Frenkel–Kontorova chain in the potential 1.5(1 − cos x) + 0.8(1 − cos 3x)

An infinite classical chain has atoms at real positions xᵢ, measured as phases of the substrate (radians in H), and H = Σ [W(xᵢ₊₁ − xᵢ) + V(xᵢ)], with W(d) = (d − a)²/2 and V(x) = 1.5(1 − cos x) + 0.8(1 − cos 3x). Bound the least energy per site, E₀, over all configurations and mean spacings, for a = 45°, 70°, 80°, 105°, 150° and 160°.

Bounds are rounded outwards (lower ones down, upper ones up). Gaps come from the printed bounds.

Give the link from x to y the energy W(y − x) + (V(x) + V(y))/2 + u(y) − u(x). For any bounded u the last two terms telescope, so the cheapest link bounds E₀ from below. The symmetry (x, y) → (−y, −x) allows an odd u, so take u = Σ bₘ sin mx, with m = 1 to n. A linear program chooses the bₘ, and interval arithmetic on a refined grid, with a bound on the curvature between its points, proves each minimum. By periodicity only |y − x − a| ≤ π matters.

For a = 45°, the trial state, from a search of periodic ones, has every x = 0°. It gives E₀ ≤ 0.30843, while states with mean steps of 60° and 51.4° lie 302% and 334% higher (such comparisons use unrounded energies, and omit rivals with periods over 7 sites, which can lie closer or slightly lower). With u = 0 a cheapest link runs from about −7° to 7°, and changes sin x by 0.24, which a chain cannot do on average. Percentages are relative to the upper bound.

n | bₘ | lower bound | gap
0 | – | 0.2106 | 32%
1 | 0.8 | 0.30839 | 0.013%

For a = 70°, the trial state has every x = 0°. It gives E₀ ≤ 0.74632, while states with mean steps of 60° and 72° lie 64% and 77% higher. With u = 0 a cheapest link runs from about −11° to 11°, and changes sin x by 0.38.

n | bₘ | lower bound | gap
0 | – | 0.507 | 32%
1 | 1.08 | 0.74314 | 0.43%
2 | 1.118, 0.044 | 0.74627 | 0.0067%

For a = 80°, the trial state has every x = 0°. It gives E₀ ≤ 0.97478, while states with mean steps of 60° and 72° lie 30% and 36% higher. With u = 0 a cheapest link runs from about −13° to 13°, and changes sin x by 0.45.

n | bₘ | lower bound | gap
0 | – | 0.660 | 32%
1 | 0.886 | 0.9331 | 4.3%
2 | 1.0, 0.2 | 0.97477 | 0.0010%

For a = 105°, the trial state takes x = −9.9°, 9.9°, 113.1°, 246.9° and repeats 360° further on, a mean step of 90°. It gives E₀ ≤ 1.44203, while states with mean steps of 102.9° and 120° lie 0.96% and 2.3% higher. With u = 0 a cheapest link runs from about 0° to 107°, and changes sin x by 0.96.

n | bₘ | lower bound | gap
0 | – | 1.058 | 27%
1 | 0.48 | 1.3830 | 4.1%
2 | 0.496, 0.060 | 1.43926 | 0.19%

For a = 150°, the trial state takes x = 0°, 112°, 248° and repeats 360° further on, a mean step of 120°. It gives E₀ ≤ 1.57729, while states with mean steps of 144° and 154.3° lie 2.6% and 3.7% higher. With u = 0 a cheapest link runs from about −117° to 6°, and changes sin x by 1.0.

n | bₘ | lower bound | gap
0 | – | 1.230 | 22%
1 | 0.31 | 1.5232 | 3.4%
2 | 0.245, −0.102 | 1.5352 | 2.7%
3 | 0.2882, −0.1026, 0.1115 | 1.57234 | 0.31%
5 | not listed | 1.57707 | 0.014%

For a = 160°, the trial state takes x = −11.1°, 122.8° and repeats 360° further on, a mean step of 180°. It gives E₀ ≤ 1.62490, while states with mean steps of 154.3° and 144° lie 0.81% and 1.6% higher. With u = 0 a cheapest link runs from about −119° to 8°, and changes sin x by 1.0. A step is skipped if the linear program's unrounded optimum gains under 0.1% on the step before.

n | bₘ | lower bound | gap
0 | – | 1.321 | 19%
1 | 0.27 | 1.5839 | 2.5%
2 | 0.200, −0.142 | 1.6046 | 1.2%
3 | – | gains under 0.1% | –
5 | not listed | 1.62235 | 0.16%

The lower bounds took 3 s.